Is there a complete gap above band 1 of a face-centred orthorhombic lattice with space group Fmmm?

An atom in the infinite continuum has H = −∇² + V with

V = 8 cos x cos y cos z.

The coordinates are the phases bᵢ·r of the conventional cell's reciprocal basis, so ∇² = ∂x² + 1.5∂y² + 2∂z², with energies in units of ħ²b₁²/2m. Reciprocal vectors G = (h, j, l) have integer entries that are all even or all odd, and |G|² = h² + 1.5j² + 2l². Bound Δ = min E₂(k) − max E₁(k), over the whole Brillouin zone of the primitive cell.

Bounds are rounded outwards (lower ones down, upper ones up), and squared distances are rounded up. Percentages and bounds on Δ come from the printed numbers, unless marked “before rounding” or “by slope”.

Term by term, V ≥ v = −(8×1) = −8. Treated as separate oscillators (uncertified), the wells give Δ ≈ 4.0.

well at (in units of π) | per primitive cell | V | curvatures κ | quanta √(2κ) | lowest level
(0, 0, 1) | 1 | −8.00 | 8.00, 12.0, 16.0 | 4.00, 4.90, 5.66 | −0.72

Symmetry and time reversal leave 1/8 of the zone, a polyhedron with corners Γ = (0, 0, 0), (1, 0, 0), (0, 1, 0), (1, 0, 5/8), (0, 1, 3/8), (0, 0, 1), (1, 5/6, 0), (0, 1/6, 1), (3/4, 1, 0) and (1/4, 0, 1), where |k|² ≤ 33/16. Plane waves up to a cutoff give upper bounds. On the rest H(k) ≥ d(G) = (|G| − |k|max)² − 8. If every d exceeds 1.8, subtracting Σ V|G⟩⟨G|V/(d − 1.8) over them (Schur) gives a lower matrix, whose levels below 1.8 are lower bounds at every k. Where a coarse search puts the edges, the two matrices give:

G² up to | waves | least d | E₁ at (0, 0, 1) | E₂ at (1, 0, 0)
12.5 | 31 | (√14 − 1.44)² − 8 ≈ −2.7 | ≤ −1.22, no lower bound | ≤ 0.36, no lower bound
22 | 65 | (√24 − 1.44)² − 8 ≈ 4.0 | [−1.583, −1.527] | [0.242, 0.320]
38 | 139 | (√40 − 1.44)² − 8 ≈ 15.9 | [−1.5441, −1.5421] | [0.30710, 0.30746]

With 139 waves, the symmetry points and corners (not all listed) show that Δ ≤ 0.31 + 1.55 = 1.86:

k | levels for V = 0 | E₁ | E₂
Γ | 0, 4 (×2) | [−1.92, −1.91] | [1.66, 1.67]
(1, 0, 0) | 1 (×2) | [−1.70, −1.69] | [0.30, 0.31]
(1/2, 1/2, 1/2) | 9/8 (×2) | [−1.69, −1.68] | [0.79, 0.80]
(0, 1, 0) | 3/2 (×2) | [−1.59, −1.58] | [0.90, 0.91]
(0, 0, 1) | 2 (×2) | [−1.55, −1.54] | [1.20, 1.22]

In between, use that H(k) − |k|² is affine in k. Cut the domain into seven cells and freeze the lowest state of each centre. Its energy is at least E₁ and convex in k, so the corners prove E₁ ≤ −0.76:

corners (worst 6 cells) | top Ritz value there
Γ, (1, 0, 5/8), (0, 1, 3/8), (3/4, 1, 0) | −1.24, −0.76, −1.00, −0.91
Γ, (0, 0, 1), (0, 1/6, 1), (1/4, 0, 1) | −0.80, −1.36, −1.34, −1.32
Γ, (1, 0, 5/8), (0, 1, 3/8), (0, 1/6, 1) | −1.26, −0.91, −0.85, −0.95
Γ, (1, 0, 0), (1, 0, 5/8), (1, 5/6, 0) | −1.25, −1.51, −1.06, −0.87
Γ, (1, 0, 5/8), (1, 5/6, 0), (3/4, 1, 0) | −1.08, −0.87, −1.15, −1.02
Γ, (1, 0, 5/8), (0, 1/6, 1), (1/4, 0, 1) | −0.99, −1.13, −1.14, −1.24

For E₂, cut the domain afresh, and in each cell add to the lower matrix a large multiple of the projector on the centre's lowest state. That has rank one, so the least eigenvalue μ is still at most E₂. For any point c, μ − |k − c|² is concave in k, so its least value at the corners bounds the whole cell. With rounded entries this gives E₂ ≥ −0.18:

corners (worst 6 cells) | μ there | c | squared distance to c | least difference
Γ, (1, 0, 5/8), (0, 1, 3/8), (0, 1/6, 1) | 1.57, 0.40, 0.57, 0.91 | (0.53, 0.47, 0.51) | 1.14, 0.58, 0.74, 0.90 | −0.18
Γ, (1, 0, 5/8), (0, 1, 3/8), (3/4, 1, 0) | 1.43, 0.45, 0.60, 0.79 | (0.55, 0.48, 0.49) | 1.13, 0.59, 0.74, 0.93 | −0.14
Γ, (1, 0, 0), (1, 0, 5/8), (1, 5/6, 0) | 1.16, 0.22, 0.76, 0.81 | (0.97, 0.18, 0.1) | 1.01, 0.07, 0.61, 0.67 | 0.14
Γ, (1, 0, 5/8), (1, 5/6, 0), (3/4, 1, 0) | 1.15, 0.68, 0.87, 0.92 | (0.76, 0.38, 0.29) | 0.97, 0.50, 0.54, 0.75 | 0.17
Γ, (1, 0, 5/8), (0, 1/6, 1), (1/4, 0, 1) | 1.50, 0.54, 0.94, 1.23 | (0.57, 0.05, 0.64) | 1.15, 0.19, 0.61, 0.37 | 0.33
Γ, (0, 1, 0), (0, 1, 3/8), (3/4, 1, 0) | 1.55, 0.77, 0.87, 0.85 | (0.32, 0.76, 0.12) | 1.00, 0.22, 0.32, 0.31 | 0.54

Conversely, E₁ ≥ −1.5441 at (0, 0, 1) and E₂ ≤ 0.30746 at (1, 0, 0), so Δ ≤ 1.85156. The slack is the distance to that, as a share of its size. Now bisect the worst cell repeatedly, each half keeping its parent's bound if that is better. Here the corner values and distances aren't rounded. For comparison, the last column uses only that √(E + 8) has slope at most 1 in k, with at least as many cells.

cells | max E₁ ≤ | min E₂ ≥ | Δ ≥ | slack | time | Δ ≥, by slope
7 + 7 | −0.76 | −0.18 | 0.58 | 69% | 0.1 s | −9.00
40 + 40 | −1.17 | 0.29 | 1.46 | 21% | 1.2 s | −4.80
200 + 200 | −1.474 | 0.307 | 1.781 | 3.8% | 6.5 s | −1.59
800 + 200 | −1.5402 | 0.3071 | 1.8473 | 0.23% | 11 s | 0.07

So 1.8473 ≤ Δ ≤ 1.85156, and the gap is complete. Before rounding, the cutoff's uncertainty in the two levels behind the upper bound makes up 55% of this interval. Discarding the cells whose bounds rule them out puts the minimum within 0.043 of (1, 0, 0), up to symmetry. The oscillator estimate is about 2.2 times the gap.

The same proof at other depths gives:

V scaled by | max E₁ | min E₂ | Δ
0.25 | [1.44, 1.50] | [0.95, 0.97] | [−0.55, −0.47]
0.5 | [0.56, 0.62] | [0.83, 0.85] | [0.21, 0.29]
0.75 | [−0.45, −0.38] | [0.62, 0.63] | [1.00, 1.08]
1 | [−1.5441, −1.5402] | [0.3071, 0.30746] | [1.8473, 1.85156]

The gap opens between 0.25 and 0.5 times this depth.